Local energies for atoms coupled to cavities on a graph of eight sites and eight bonds

The bonds ⟨ij⟩ are 1–2, 2–3, 2–4, 2–5, 4–6, 5–6, 6–7, 6–8. N bosonic excitations hop by −Σ t(bᵢ†bⱼ + bⱼ†bᵢ). On sites 1, 3, 7 and 8 a two-level atom holds at most one, at energy δ, and elsewhere a cavity holds any number, at energy 0. Enclose the lowest eigenvalue E₀ for
  (a) N = 2; t = 1; δ = 1
  (b) N = 2; t = 1; δ = 2
  (c) N = 2; t = 1; δ = −1

Bounds are rounded outwards (lower ones down, upper ones up). Percentages come from the rounded numbers as printed.

(a) Use the symmetric wavefunction ψ of the N positions, labelled by the sites' occupations. A hop from a site with n bosons then carries a factor n. No off-diagonal element is positive, so by Perron–Frobenius some ground state is nonnegative and has every symmetry. Up to the site permutations (1 7 3 8)(2 6), (1 3) and (4 5), the amplitudes (with their weights) are ψ₁ on 11000000 (8), ψ₂ on 10100000 (4), ψ₃ on 10010000 (16), ψ₄ on 10000100 (8), ψ₅ on 10000010 (8), ψ₆ on 02000000 (2), ψ₇ on 01010000 (8), ψ₈ on 01000100 (2), ψ₉ on 00020000 (2), ψ₁₀ on 00011000 (2). The weight w counts the configurations that share an amplitude, times N!/Π nᵢ!. H is symmetric for the squared norm Σ wψ², and ⟨H⟩ = Σ wψ(Hψ)/Σ wψ². On the amplitudes, H acts as
  (Hψ)₁ = ψ₁ − ψ₂ − 2ψ₃ − ψ₆
  (Hψ)₂ = −2ψ₁ + 2ψ₂
  (Hψ)₃ = −ψ₁ + ψ₃ − ψ₄ − ψ₇
  (Hψ)₄ = −2ψ₃ + ψ₄ − 2ψ₅ − ψ₈
  (Hψ)₅ = −2ψ₄ + 2ψ₅
  (Hψ)₆ = −4ψ₁ − 4ψ₇
  (Hψ)₇ = −2ψ₃ − ψ₆ − ψ₈ − ψ₉ − ψ₁₀
  (Hψ)₈ = −4ψ₄ − 4ψ₇
  (Hψ)₉ = −4ψ₇
  (Hψ)₁₀ = −4ψ₇
The row sums are −3, 0, −2, −4, 0, −8, −6, −8, −4, −4, so E₀ ≥ −8 (Gershgorin).

For any positive ψ, the lowest level is a weighted average of the entry-by-entry ratios Hψ/ψ, as the overlap of ψ with that nonnegative ground state shows. So the least ratio is a lower bound (Barta), while ⟨H⟩ is an upper bound. ψ = (2, 1, 2, 2, 1, 6, 5, 6, 4, 4) gives Hψ = (−9, −2, −7, −10, −2, −28, −24, −28, −20, −20), with ratios of about −4.5, −2, −3.5, −5, −2, −4.67, −4.8, −4.67, −5, −5. The least gives E₀ ≥ −5, and ⟨H⟩ = (−144 − 8 − 224 − 160 − 16 − 336 − 960 − 336 − 160 − 160)/(32 + 4 + 64 + 32 + 8 + 72 + 200 + 72 + 32 + 32) = −626/137 ≤ −4.5693.

ψ = (6, 2, 5, 6, 2, 19, 16, 19, 14, 14) gives Hψ = (−25, −8, −23, −27, −8, −88, −76, −88, −64, −64), with ratios of about −4.17, −4, −4.6, −4.5, −4, −4.63, −4.75, −4.63, −4.57, −4.57. The least gives E₀ ≥ −19/4 = −4.75, and ⟨H⟩ = (−1200 − 64 − 1840 − 1296 − 128 − 3344 − 9728 − 3344 − 1792 − 1792)/(288 + 16 + 400 + 288 + 32 + 722 + 2048 + 722 + 392 + 392) = −6132/1325 ≤ −4.6279.

Hence −4.75 ≤ E₀ ≤ −4.6279, a gap of 2.6% of the trial energy's depth below the best unsymmetrized configuration (at 0). Numerically (uncertified) E₀ ≈ −4.6329, so the lower bound has 96% of the slack.

(b) Now
  (Hψ)₁ = 2ψ₁ − ψ₂ − 2ψ₃ − ψ₆
  (Hψ)₂ = −2ψ₁ + 4ψ₂
  (Hψ)₃ = −ψ₁ + 2ψ₃ − ψ₄ − ψ₇
  (Hψ)₄ = −2ψ₃ + 2ψ₄ − 2ψ₅ − ψ₈
  (Hψ)₅ = −2ψ₄ + 4ψ₅
  (Hψ)₆ = −4ψ₁ − 4ψ₇
  (Hψ)₇ = −2ψ₃ − ψ₆ − ψ₈ − ψ₉ − ψ₁₀
  (Hψ)₈ = −4ψ₄ − 4ψ₇
  (Hψ)₉ = −4ψ₇
  (Hψ)₁₀ = −4ψ₇
The row sums are −2, 2, −1, −3, 2, −8, −6, −8, −4, −4, so E₀ ≥ −8.

ψ = (1, 1, 1, 2, 1, 4, 4, 5, 4, 4) gives Hψ = (−5, 2, −5, −5, 0, −20, −19, −24, −16, −16), with ratios −5, 2, −5, −2.5, 0, −5, −4.75, −4.8, −4, −4. The least gives E₀ ≥ −5, and ⟨H⟩ = (−40 + 8 − 80 − 80 − 160 − 608 − 240 − 128 − 128)/(8 + 4 + 16 + 32 + 8 + 32 + 128 + 50 + 32 + 32) = −728/171 ≤ −4.2573.

ψ = (4, 1, 4, 5, 2, 17, 15, 18, 13, 13) gives Hψ = (−18, −4, −16, −20, −2, −76, −69, −80, −60, −60), with ratios of about −4.5, −4, −4, −4, −1, −4.47, −4.6, −4.44, −4.62, −4.62. The least gives E₀ ≥ −60/13 ≥ −4.6154, and ⟨H⟩ = (−576 − 16 − 1024 − 800 − 32 − 2584 − 8280 − 2880 − 1560 − 1560)/(128 + 4 + 256 + 200 + 32 + 578 + 1800 + 648 + 338 + 338) = −9656/2161 ≤ −4.4683.

Hence −4.6154 ≤ E₀ ≤ −4.4683, a gap of 3.3% of the trial energy's depth below the best unsymmetrized configuration (at 0). Numerically E₀ ≈ −4.4914, so the lower bound has 84% of the slack.

(c) Now
  (Hψ)₁ = −ψ₁ − ψ₂ − 2ψ₃ − ψ₆
  (Hψ)₂ = −2ψ₁ − 2ψ₂
  (Hψ)₃ = −ψ₁ − ψ₃ − ψ₄ − ψ₇
  (Hψ)₄ = −2ψ₃ − ψ₄ − 2ψ₅ − ψ₈
  (Hψ)₅ = −2ψ₄ − 2ψ₅
  (Hψ)₆ = −4ψ₁ − 4ψ₇
  (Hψ)₇ = −2ψ₃ − ψ₆ − ψ₈ − ψ₉ − ψ₁₀
  (Hψ)₈ = −4ψ₄ − 4ψ₇
  (Hψ)₉ = −4ψ₇
  (Hψ)₁₀ = −4ψ₇
The row sums are −5, −4, −4, −6, −4, −8, −6, −8, −4, −4, so E₀ ≥ −8.

ψ = (3, 2, 3, 4, 3, 5, 4, 6, 3, 3) gives Hψ = (−16, −10, −14, −22, −14, −28, −23, −32, −16, −16), with ratios of about −5.33, −5, −4.67, −5.5, −4.67, −5.6, −5.75, −5.33, −5.33, −5.33. The least gives E₀ ≥ −23/4 = −5.75, and ⟨H⟩ = (−384 − 80 − 672 − 704 − 336 − 280 − 736 − 384 − 96 − 96)/(72 + 16 + 144 + 128 + 72 + 50 + 128 + 72 + 18 + 18) = −1884/359 ≤ −5.2479.

ψ = (8, 5, 7, 10, 6, 15, 12, 17, 9, 9) gives Hψ = (−42, −26, −37, −53, −32, −80, −64, −88, −48, −48), with ratios of about −5.25, −5.2, −5.29, −5.3, −5.33, −5.33, −5.33, −5.18, −5.33, −5.33. The least gives E₀ ≥ −16/3 ≥ −5.3334, and ⟨H⟩ = (−2688 − 520 − 4144 − 4240 − 1536 − 2400 − 6144 − 2992 − 864 − 864)/(512 + 100 + 784 + 800 + 288 + 450 + 1152 + 578 + 162 + 162) = −6598/1247 ≤ −5.2910.

Hence −5.3334 ≤ E₀ ≤ −5.2910, a gap of 1.3% of the trial energy's depth below the best unsymmetrized configuration (at −2). Numerically E₀ ≈ −5.2917, so the lower bound has 98% of the slack.